Cutting planes from counting electrons and coupling spins: 7 electrons in 6 orbitals of SiCl at 2.45 Å

SiCl, with its nuclei 2.45 Å apart along z. We keep 7 electrons in 6 localized ROHF/cc-pVDZ orbitals of the doublet, and freeze the other 24. Filled in the mean field: 1 = s(Si), 2 = σ(Si–Cl), 3 = px(Cl). Half filled: 4 = px(Si). Empty: 5 = py(Si), 6 = σ*(Si–Cl).

H = Σ h_pq E_pq + ½ Σ (pq|rs)(E_pq E_rs − δ_qr E_ps), where E_pq = a_p†a_q + b_p†b_q, and a and b annihilate up and down electrons. Our bounds are for this finite model, defined by these rounded integrals, with h_pq = h_qp, (pq|rs) = (qp|rs) = (rs|pq) and all others zero. All energies are in millihartree.
h11 = −2205, h22 = −2702, h33 = −2344, h44 = −1886, h55 = −1912, h66 = −2026, h12 = −142, h16 = −180, h26 = 112, h34 = 20
(11|11) = 428, (11|22) = 255, (11|33) = 191, (11|44) = 372, (11|55) = 373, (11|66) = 342, (22|22) = 535, (22|33) = 433, (22|44) = 254, (22|55) = 261, (22|66) = 358, (33|33) = 507, (33|44) = 204, (33|55) = 206, (33|66) = 286, (44|44) = 365, (44|55) = 325, (44|66) = 309, (55|55) = 367, (55|66) = 313, (66|66) = 353
(12|12) = 12, (13|13) = 1, (14|14) = 81, (15|15) = 80, (16|16) = 60, (23|23) = 37, (24|24) = 5, (25|25) = 5, (26|26) = 77, (34|34) = 11, (35|35) = 2, (36|36) = 10, (45|45) = 20, (46|46) = 19, (56|56) = 20
(11|12) = −2, (11|16) = −18, (11|26) = 64, (11|34) = 24, (22|12) = 25, (22|16) = 60, (22|26) = −79, (22|34) = −18, (33|12) = 10, (33|16) = 42, (33|26) = −97, (33|34) = −44, (44|12) = 6, (44|16) = 6, (44|26) = 48, (44|34) = 23, (55|12) = 7, (55|16) = 9, (55|26) = 46, (55|34) = 17, (66|12) = 14, (66|16) = 22, (66|26) = 13, (66|34) = 5
(12|16) = 25, (12|26) = 7, (12|34) = 2, (13|14) = 9, (13|23) = 1, (13|24) = 1, (13|36) = 2, (13|46) = 3, (14|23) = 10, (14|24) = 2, (14|36) = 4, (14|46) = 10, (15|25) = 3, (15|56) = 12, (16|26) = −4, (23|24) = 2, (23|36) = −14, (23|46) = 9, (24|36) = 3, (24|46) = 8, (25|56) = 8, (26|34) = 22, (35|45) = 2, (36|46) = 2

How far can a lower bound on the energy E of the lowest doublet be raised by linear inequalities that can be derived by hand, with no new matrix conditions? The variational 2-RDM (two-electron reduced density matrix) lower bound, or bootstrap, is a semidefinite program. Its unknowns are the one- and two-body moments (expectation values), and it minimizes ⟨H⟩ under conditions that the true state meets. The moments that it finds, the minimizer, need not be those of any state. They can be taken real, and averaged over spin rotations and the changes of orbitals' signs that leave H unchanged. For an open shell, averaging over rotations makes the program smaller but the bound weaker. We start with the sum rules ⟨N⟩ = 7, ⟨E_pq N⟩ = 7⟨E_pq⟩ and ⟨S²⟩ = ¾, and with ⟨O†O⟩ ≥ 0 for every O that removes two electrons (the P condition), adds two (Q) or moves one (G). At each step we try several further conditions, and keep the cheapest that gains at least nine tenths as much as the best.

For orbital 1, say, α1 = a1†a1, β1 = b1†b1, α1′ = 1 − α1, n1 = E11, m1 = 2 − n1, q1 = n1 − 1, S1 is its spin, and z1, s1 and d1 project on zero, single and double occupation. A configuration lists the number of electrons in each orbital. The upper bound comes from a trial state, here the lowest doublet eigenvector, at −9962.132. Its main configurations, with their weights rounded down, are 222100 96.5%, 022120 1.7%, 202102 0.64%, 022102 0.43%, 211201 0.14%, 112102 0.09%. Numbers are computed in floating point unless they are called proved. Proved bounds are rounded outwards. Unproved energies and gains can be off by 1 in their last digit, as we round them so that they add up. Working uses the printed numbers, an expectation value given without working uses the unrounded moments, and a 0 may be a small number rounded.

Step 1. P, Q and G give −9969.085, which leaves a gap of 6.953. We show a few of the moments, rounded, in units of 10⁻⁴. We mostly pick ones that differ a lot from the trial state's, or that a test below depends on.
moment | meaning | trial state | minimizer
q4 | excess electrons in px(Si) | 23 | −3522
s4 | px(Si) singly occupied | 9976 | 6290
z1 | s(Si) empty | 222 | 326
n5n6 | electrons in py(Si) times electrons in σ*(Si–Cl) | 8 | 568
S1·S4 | spin correlation of s(Si) and px(Si) | −4 | 107
S2·S5 | spin correlation of σ(Si–Cl) and py(Si) | 0 | −174
E41² | a pair from s(Si) to px(Si) | 1 | −1172
Against the trial state, the minimizer changes the terms of H that move no electrons by +11.64. Among the others, it saves most on moving a pair from s(Si) to px(Si) (−9.50), then an electron from σ(Si–Cl) to σ*(Si–Cl) (−4.00), then a pair from s(Si) to σ*(Si–Cl) (−2.94).

To find the numbered tests, we scan thousands of simple inequalities at the minimizer, and pick a few that it breaks, favouring short ones with a large estimated gain. For contrast, we sometimes add one that it meets.

(1) X = β1′ + β4 − α1′ takes integer values, so X(X − 1) ≥ 0.
⟨½X(X − 1)⟩ = ⟨α1′ − α1′β1′ − α1′β4 + β1′β4⟩ = 337 − 326 − 246 + 174 = −61, which is impossible. The trial state gives 14.1. Mixing in 61/75.1 ≈ 81% of the trial state would repair it, so alone it can close at most that much of the gap.

(2) An orbital that is empty or doubly occupied acts as a spin ½ (Anderson's pseudospin), which adding a pair flips. W = ¼[(n5 − 1)(n6 − 1) + (E56² + E65²)] is a product of the pseudospins of py(Si) and σ*(Si–Cl). It is ¼ or −¾ if neither is singly occupied, and otherwise 0. So W ≤ ¼(1 − s5).
⟨¼(1 − s5) − W⟩ = ⟨¼ n6 + ½ d5 − ¼ n5n6 − ½ E65²⟩ = ¼(405) + ½(130) − ¼(568) − ½(170) ≈ −61, which is impossible. The trial state gives 61. So alone it can close at most 61/122 ≈ 50% of the gap.

(3) The spin of σ(Si–Cl) can't pair fully with px(Si) and py(Si) at once. They have spin j ≤ 1, and its product with a spin ½ is at least −(j + 1)/2. So S2·(S4 + S5) ≥ −s2.
⟨s2 + S2·S4 + S2·S5⟩ = 119 + (−86) + (−174) = −141, which is impossible. The trial state gives 29.8. So alone it can close at most 141/170.8 ≈ 83% of the gap.

A condition's cost is its number of Lagrange multipliers: one for an equation or inequality, and r(r + 1)/2 for each spin block with r rows, which makes 2034 for P, Q and G. Its gain is the rise in the bound when we add it and solve again.
condition | cost | gain
(1) alone | 1 | 0.311
(2) alone | 1 | 0.051
(3) alone | 1 | 0.180
(1) for every choice of orbitals | 30 | 0.472
(2) for every choice of orbitals | 30 | 0.086
(3) for every choice of orbitals | 60 | 0.255
We keep (1) for every choice of orbitals, and the gap falls to 6.481.

Step 2.
moment | meaning | trial state | minimizer
n5 | electrons in py(Si) | 365 | 4706
s4 | px(Si) singly occupied | 9976 | 5881
m1n5 | holes in s(Si) times electrons in py(Si) | 720 | 941
S2·S5 | spin correlation of σ(Si–Cl) and py(Si) | 0 | −163
E41² | a pair from s(Si) to px(Si) | 1 | −1280

(4) X = α5 + β5 − β1′ takes integer values, so X(X − 1) ≥ 0.
⟨½X(X − 1)⟩ = ⟨β1′ − β1′α5 − β1′β5 + α5β5⟩ = 313 − 242 − 229 + 86 = −72, which is impossible. The trial state gives 56. So alone it can close at most 72/128 ≈ 56% of the gap.

(5) Let F be the part of H on s(Si), px(Si) and py(Si), with the mean field of electrons outside (2 in orbital 2, 2 in orbital 3), which makes h11 = −1326, h44 = −986, h55 = −985, h14 = 0, h15 = 0 and h45 = 0.
Diagonalizing it for each number of electrons and spin that can occur there, and rounding down to eighths, shows that F is at least: (0, 0) 0, (1, ½) −1326, (2, 0) −2243.75, (2, 1) −2021, (3, ½) −2557.75, (3, 3/2) −2408, (4, 0) −2521.375, (4, 1) −2561, (5, ½) −2194, (6, 0) −1516.
With X = n1 + n4 + n5 − 3 and T = S1 + S4 + S5, it follows that F ≥ L = −2595.75 − 209 X + 143 X² + 50 T². This is a subsystem constraint.
As plain numbers, the minimizer has ⟨F⟩ = −2551.02, ⟨X⟩ = 0.0073, ⟨X²⟩ = 0.0182 and ⟨T²⟩ = 0.8285, so ⟨F − L⟩ = −2551.02 + 2595.75 + 209(0.0073) − 143(0.0182) − 50(0.8285) ≈ 2.23, so it holds. The trial state gives 4.06.

(6) W = 3 S2·S5 + S2·S4 vanishes unless σ(Si–Cl) has an unpaired electron. If only orbital 5 has one too, W ≥ −9/4, and if only 4 has, W ≥ −¾. If both have, W is 1 in the quartet and −1 ± ½√7 in the doublets. So, rounding down, W ≥ −(19/8) s2.
⟨(19/8) s2 + 3 S2·S5 + S2·S4⟩ = (19/8)(120) + 3(−163) + (−66) = −270, which is impossible. The trial state gives 81. So alone it can close at most 270/351 ≈ 77% of the gap.

(7) Let T = S4 + S5, the spin of px(Si) and py(Si), and R = S − T. They must couple to spin ½, so T·S = ½(S² + T² − R²) is 0 if T² = 0, and otherwise has these ranges: T² = ¾, −¼ to ¾; T² = 2, −½ to 1. So 3 + T² − 5 T·S ≥ 0.
⟨T²⟩ = ⟨¾ s4 + ¾ s5 + 2 S4·S5⟩ = ¾(5881) + ¾(4534) + 2(187) ≈ 8185
⟨T·R⟩ = ⟨S1·S4 + S2·S4 + S3·S4 + S4·S6 + S1·S5 + S2·S5 + S3·S5 + S5·S6⟩ = 20 + (−66) + (−89) + (−36) + 20 + (−163) + (−72) + (−18) = −404
With T·S = T² + T·R, ⟨3 + T² − 5 T·S⟩ = ⟨3 − 4 T² − 5 T·R⟩ = 30000 − 4(8185) − 5(−404) = −720, which is impossible. The trial state gives 125. So alone it can close at most 720/845 ≈ 85% of the gap.

condition | cost | gain
(4) alone | 1 | 0.113
(6) alone | 1 | 0.120
(7) alone | 1 | 0.310
(3) alone | 1 | 0.109
(4), (6) and (7) | 3 | 0.351
(7) for every choice of orbitals | 15 | 0.310
(4) for every choice of orbitals | 30 | 0.114
(3) for every choice of orbitals | 60 | 0.164
(6) for every choice of orbitals | 120 | 0.142
We keep (4), (6) and (7), and the gap falls to 6.130.

Step 3.
moment | meaning | trial state | minimizer
q4 | excess electrons in px(Si) | 23 | −4278
s4 | px(Si) singly occupied | 9976 | 5478
z1 | s(Si) empty | 222 | 298
S1·S4 | spin correlation of s(Si) and px(Si) | −4 | 24
E41² | a pair from s(Si) to px(Si) | 1 | −1349

(8) While s(Si) holds one electron, the other orbitals have spin 0 or 1, to make ½ in all. Then S1·S = ½(S² + S1² − (S − S1)²) is ¾ or −¼. So S1·S ≤ ¾ s1.
⟨S1·S⟩ = ⟨¾ s1 + S1·S2 + S1·S3 + S1·S4 + S1·S5 + S1·S6⟩ = ¾(32) + (−16) + (−7) + 24 + 24 + 10 = 59
⟨¾ s1 − S1·S⟩ = ¾(32) − 59 = −35, which is impossible. The trial state gives 15.7. So alone it can close at most 35/50.7 ≈ 69% of the gap.

(9) The spin of px(Si) can couple to s(Si) only while that holds one electron, and S1·S4 is −¾ in a singlet and ¼ in a triplet. So S1·S4 ≤ ¼ s1.
⟨¼ s1 − S1·S4⟩ = ¼(32) − 24 = −16, which is impossible. The trial state gives 9.9. So alone it can close at most 16/25.9 ≈ 62% of the gap.

(10) W = S1·S2 − 3 S1·S4 vanishes unless s(Si) has an unpaired electron. If only orbital 2 has one too, W ≥ −¾, and if only 4 has, W ≥ −¾. If both have, W is −½ in the quartet and ½ ± ½√13 in the doublets. So, rounding down, W ≥ −(11/8) s1.
⟨(11/8) s1 + S1·S2 − 3 S1·S4⟩ = (11/8)(32) + (−16) − 3(24) = −44, which is impossible. The trial state gives 34. So alone it can close at most 44/78 ≈ 56% of the gap.

condition | cost | gain
(8) alone | 1 | 0.166
(9) alone | 1 | 0.113
(10) alone | 1 | 0.094
(3) alone | 1 | 0.001
(8), (9) and (10) | 3 | 0.179
(8) for every choice of orbitals | 6 | 0.167
(9) for every choice of orbitals | 30 | 0.205
(3) for every choice of orbitals | 60 | 0.001
(10) for every choice of orbitals | 120 | 0.156
The last addition has cut the gain of (3) for every choice of orbitals from 0.164 to 0.001. We keep (9) for every choice of orbitals, and the gap falls to 5.925.

In one more step we solve with 4 conditions, but the one that we would keep narrows the gap by under 1%. We stop without it.

Erdahl's T1 condition is ⟨O†O + OO†⟩ ≥ 0 for any sum O of products of three annihilators. The three-body terms cancel. T2 is like T1, but for products of a creator followed by two annihilators. T2′ extends T2 by letting each of its two squares add its own single annihilators, on any of the same orbitals, to O.
These three additions cost 63, and close 15% of the gap. Leaving out each addition in turn would lose 0.000, 0.411 and 0.205. So (1) for every choice of orbitals could now be dropped. For comparison, P, Q and G would leave 3.790 with all of T1 at a cost of 2695, or 0.275 with all of T2′ at a cost of 30201. On top of all of T2′, our inequalities would add next to nothing.

For the member of the multiplet with Sz = S, which S₊ annihilates, instead of the average over rotations, P, Q and G alone would cost 5772 and leave an energy gap of 2.460.

For the conditions that we kept, the Lagrange multipliers write H as a constant plus terms with nonnegative expectation values (a sum-of-squares certificate, too long to print). Rounding them and the trial state, checking in exact arithmetic and rounding the result outwards proves −9968.057 ≤ E ≤ −9962.132.
Evaluating the certificate in the trial state shows where the remaining gap is, rounded so as to add up: 0.096 in P, 1.448 in Q, 4.082 in G, 0.135 in (4), (6) and (7) and 0.164 in (9) for every choice of orbitals. The other condition has under 0.001.